Ising model on the Lieb lattice, with J₁, J₂, J₃, J₃″ and J₄

The infinite Lieb lattice consists of the integer points (x, y) with no odd coordinate (type A) or one (type B), with metric R² = x² + y². Each site has a spin σ = ±1, and H = Σ J σᵢσⱼ, counting each pair once, with couplings labelled by symmetry class.

class | R² | example | pairs per site
1 | 1 | (0,0) to (1,0), A–B | 4/3
2 | 2 | (1,0) to (0,1), B–B | 4/3
3 | 4 | (0,0) to (2,0), A–A | 2/3
3″ | 4 | (0,1) to (2,1), B–B, no site at its midpoint | 2/3
4 | 5 | (0,0) to (2,1), A–B | 8/3

Bound the ground-state energy per site, E₀, for (J₁, J₂, J₃, J₃″, J₄) = (4, −2, 1, 1, −1), (−4, 1, 2, −1, 2), (3, 1, 1, −1, −1), (−3, 1, −1, 1, 1) and (3, 3, 1, −2, −1).

With spatial averages C = ⟨σᵢσⱼ⟩, the energy per site is E = (4/3)J₁C₁ + (4/3)J₂C₂ + (2/3)J₃C₃ + (2/3)J₃″C₃″ + (8/3)J₄C₄. An inequality that holds in every state of a small cluster can be averaged over all the cluster's symmetry images. That makes it a linear constraint on these moments in any configuration, periodic or not. Below, a, b, c, … are the values on a cluster's sites, in order, and brackets give the classes of their pairs. Each step adds a constraint that the last optimum violates, and minimizes E again. The steps were picked from a wider search, with the final certificate known.

For (4, −2, 1, 1, −1), E = (16/3)C₁ − (8/3)C₂ + (2/3)C₃ + (2/3)C₃″ − (8/3)C₄. Term by term, E ≥ −12 at the moments (C₁, C₂, C₃, C₃″, C₄) = (−1, 1, −1, −1, 1).
On the triangle a (0,0), b (1,0), c (2,1) [ab in class 1; bc in 2; ac in 4], ⟨(a+b−c)²⟩ = 3 + 2C₁ − 2C₂ − 2C₄ ≥ 1, as the sum is odd, so L₁ = 1 + C₁ − C₂ − C₄ ≥ 0. It was −2 at the last optimum; now linear programming gives E ≥ −20/3 at (−1, 1, −1, −1, −1).
On the straight row a (0,0), b (1,0), c (2,0) [ab, bc in 1; ac in 3], (a+b+c)² ≥ 1 gives L₂ = 1 + 2C₁ + C₃ ≥ 0. It was −2; now E ≥ −16/3 at (−1, 1, 1, −1, −1).
On (0,0), (0,1), (2,1) [ab in 1; bc in 3″; ac in 4], (a+b+c)² ≥ 1 gives L₃ = 1 + C₁ + C₃″ + C₄ ≥ 0. It was −2, but (−1, −1, 1, −1, 1) still reaches −16/3.
On (0,0), (1,0), (0,1) [ab, ac in 1; bc in 2], (a+b+c)² ≥ 1 gives L₄ = 1 + 2C₁ + C₂ ≥ 0. It was −2; now E ≥ −14/3 at (−1/2, 0, 0, −1, 1/2).
The certificate is E + 14/3 = 3L₁ + (2/3)L₂ + (1/3)L₃ + (1/3)L₄ + (1/3)(1 + C₃″), in which no term is negative. From above, a search of periodic cells suggests σ = −1 only at (0,0), (2,0), (0,1), (1,2), (3,2), (2,3), with periods (4,0), (0,4) (12-site 2×2 cell). Per cell 12 of 16, 8 of 16, 4 of 8, 8 of 8 and 8 of 32 pairs are antiparallel, which matches the optimum, so E₀ = −14/3.
Relative to the ordering energy (a uniformly random configuration’s energy minus this one’s), 14/3, the gap went 157%, 43%, 14%, 14%, 0, and dropping one constraint reopens it to 129% (L₁), 14% (L₂), 14% (L₃) or 14% (L₄). For general couplings the multipliers are (J₁ − 2J₂ − J₃ − 2J₄)/3 on L₁, 2J₃/3 on L₂, (J₁ − 2J₂ − J₃ + 6J₄)/3 on L₃, (J₁ + 2J₂ − J₃ − 2J₄)/3 on L₄ and (2J₂ + J₃ + 2J₃″ − J₁ − 6J₄)/3 on (1 + C₃″). Varying J₂ alone, the proof holds for −5/2 ≤ J₂ ≤ −3/2. Below −5/2 the structure is beaten by σ = −1 on type A and σ = +1 on type B, with moments (−1, 1, 1, 1, −1).

For (−4, 1, 2, −1, 2), E = −(16/3)C₁ + (4/3)C₂ + (4/3)C₃ − (2/3)C₃″ + (16/3)C₄. With L₁ to L₄, E ≥ −14 at (1, −1, −1, 1, −1).
On the sites of L₄, (b+c−a)² ≥ 1 gives L₅ = 1 − 2C₁ + C₂ ≥ 0. It was −2; now E ≥ −34/3 at (1, 1, −1, 1, −1).
On (0,0), (2,0), (1,2) [ab in 3; ac, bc in 4], (a+b+c)² ≥ 1 gives L₆ = 1 + C₃ + 2C₄ ≥ 0. It was −2; now E ≥ −26/3 at (1, 1, 1, 1, −1).
On the sites of L₁, (a−b+c)² ≥ 1 gives L₇ = 1 − C₁ − C₂ + C₄ ≥ 0. It was −2; now E ≥ −62/9 at (1/3, −1/3, 1, 1, −1).
On the sites of L₃, (a−b+c)² ≥ 1 gives L₈ = 1 − C₁ − C₃″ + C₄ ≥ 0. It was −4/3; now E ≥ −6 at (1/3, −1/3, 1, −1/3, −1).
On (0,0), (2,1), (1,2) [bc in 2; ab, ac in 4], (a+b+c)² ≥ 1 gives L₉ = 1 + C₂ + 2C₄ ≥ 0. It was −4/3; now E ≥ −16/3 at (1/2, 0, 0, 0, −1/2).
The certificate is E + 16/3 = (11/6)L₅ + (4/3)L₆ + L₇ + (2/3)L₈ + (1/2)L₉. Take σ = −1 only where y ≡ 0 mod 4 (6-site cell). Per cell 2 of 8, 4 of 8, 2 of 4, 2 of 4 and 12 of 16 pairs are antiparallel, which matches the optimum, so E₀ = −16/3.
Relative to the ordering energy, 16/3, the gap went 163%, 113%, 63%, 29%, 13%, 0, and dropping one constraint reopens it to 50% (L₅), 25% (L₆), 38% (L₇), 13% (L₈) or 13% (L₉). For general couplings the multipliers are (2J₂ + J₃ + J₃″ − 3J₁ − 2J₄)/6 on L₅, 2J₃/3 on L₆, (J₃″ + 2J₄ − J₁ − 2J₂ − J₃)/3 on L₇, −2J₃″/3 on L₈ and (J₁ + 2J₂ − 3J₃ + J₃″ + 6J₄)/6 on L₉. Varying J₄ alone, the proof holds for 3/2 ≤ J₄ ≤ 15/2. Above 15/2 the structure is beaten by σ = −1 on type A and σ = +1 on type B, with moments (−1, 1, 1, 1, −1).

For (3, 1, 1, −1, −1), E = 4C₁ + (4/3)C₂ + (2/3)C₃ − (2/3)C₃″ − (8/3)C₄. With L₁ to L₉, E ≥ −16/3 at (−1/3, −1/3, −1/3, 1, 1).
On the sites of L₉, (b+c−a)² ≥ 1 gives L₁₀ = 1 + C₂ − 2C₄ ≥ 0. It was −4/3; now E ≥ −4 at (−1/2, 0, 0, 1, 1/2).
On the sites of L₃, (a+b−c)² ≥ 1 gives L₁₁ = 1 + C₁ − C₃″ − C₄ ≥ 0. It was −1; now E ≥ −10/3 at (−1/2, 0, 0, 0, 1/2).
The certificate is E + 10/3 = (1/3)L₁ + (2/3)L₂ + (5/6)L₄ + (5/6)L₁₀ + (2/3)L₁₁. Take σ = +1 only where 2x + y ≡ 0 mod 4 (6-site cell). Per cell 6 of 8, 4 of 8, 2 of 4, 2 of 4 and 4 of 16 pairs are antiparallel, which matches the optimum, so E₀ = −10/3.
Relative to the ordering energy, 10/3, the gap went 60%, 20%, 0, and dropping one constraint reopens it to 20% (L₁), 20% (L₂), 40% (L₄), 40% (L₁₀) or 20% (L₁₁). As C₁ = −1/2 + (1/4)L₁ + (3/8)L₄ − (1/8)L₁₀, any configuration within ε of E₀ has −1/2 − (3/20)ε ≤ C₁ ≤ −1/2 + (3/4)ε.

For (−3, 1, −1, 1, 1), E = −4C₁ + (4/3)C₂ − (2/3)C₃ + (2/3)C₃″ + (8/3)C₄. With L₁ to L₁₁, E ≥ −14/3 at (1/2, 0, 1, −1, −1/2).
On (0,0), (2,0), (0,1) [ac in 1; ab in 3; bc in 4], (b+c−a)² ≥ 1 gives L₁₂ = 1 − C₁ − C₃ + C₄ ≥ 0. It was −1; now E ≥ −4 at (1/2, 0, 0, −1, −1/2).
The certificate is E + 4 = (4/3)L₅ + (2/3)L₇ + (2/3)L₉ + (2/3)L₁₂ + (2/3)(1 + C₃″). Take σ = −1 only at (0,0), (1,0), (0,1), (0,2), (3,2), (0,3), with periods (4,0), (0,4) (12-site 2×2 cell). Per cell 4 of 16, 8 of 16, 4 of 8, 8 of 8 and 24 of 32 pairs are antiparallel, which matches the optimum, so E₀ = −4.
Relative to the ordering energy, 4, the gap went 17%, 0, and dropping one constraint reopens it to 50% (L₅) or 17% (L₁₂). Dropping just L₇ or L₉ costs nothing. The simpler choice of σ = −1 only where y ≡ 0 mod 4 (6-site cell) has moments (1/2, 0, 0, 0, −1/2), so the certificate's nonzero term is 1 + C₃″ = 1, and it lies (2/3)·1 = 2/3 above the lower bound.

For (3, 3, 1, −2, −1), E = 4C₁ + 4C₂ + (2/3)C₃ − (4/3)C₃″ − (8/3)C₄. With L₁ to L₁₂, E ≥ −6 at (0, −1, −1, 1, 0).
The certificate is E + 6 = (2/3)L₂ + (4/3)L₄ + (4/3)L₁₀ + (4/3)(1 + C₂) + (4/3)(1 − C₃″). Take σ = −1 only at (0,0), (1,0), (1,2), with periods (2,2), (2,−2) (6-site √2×√2 cell). Per cell 4 of 8, 8 of 8, 4 of 4, 0 of 4 and 8 of 16 pairs are antiparallel, which matches the optimum, so E₀ = −6.
Relative to the ordering energy, 6, dropping one constraint reopens the gap to 22% (L₄) or 22% (L₁₀). Dropping just L₂ costs nothing. As C₄ = −(1/2)L₁₀ + (1/2)(1 + C₂), any configuration within ε of E₀ has −(3/8)ε ≤ C₄ ≤ (3/8)ε.

The searches whose results were kept took 0.01 s, with candidate clusters and inequalities already listed.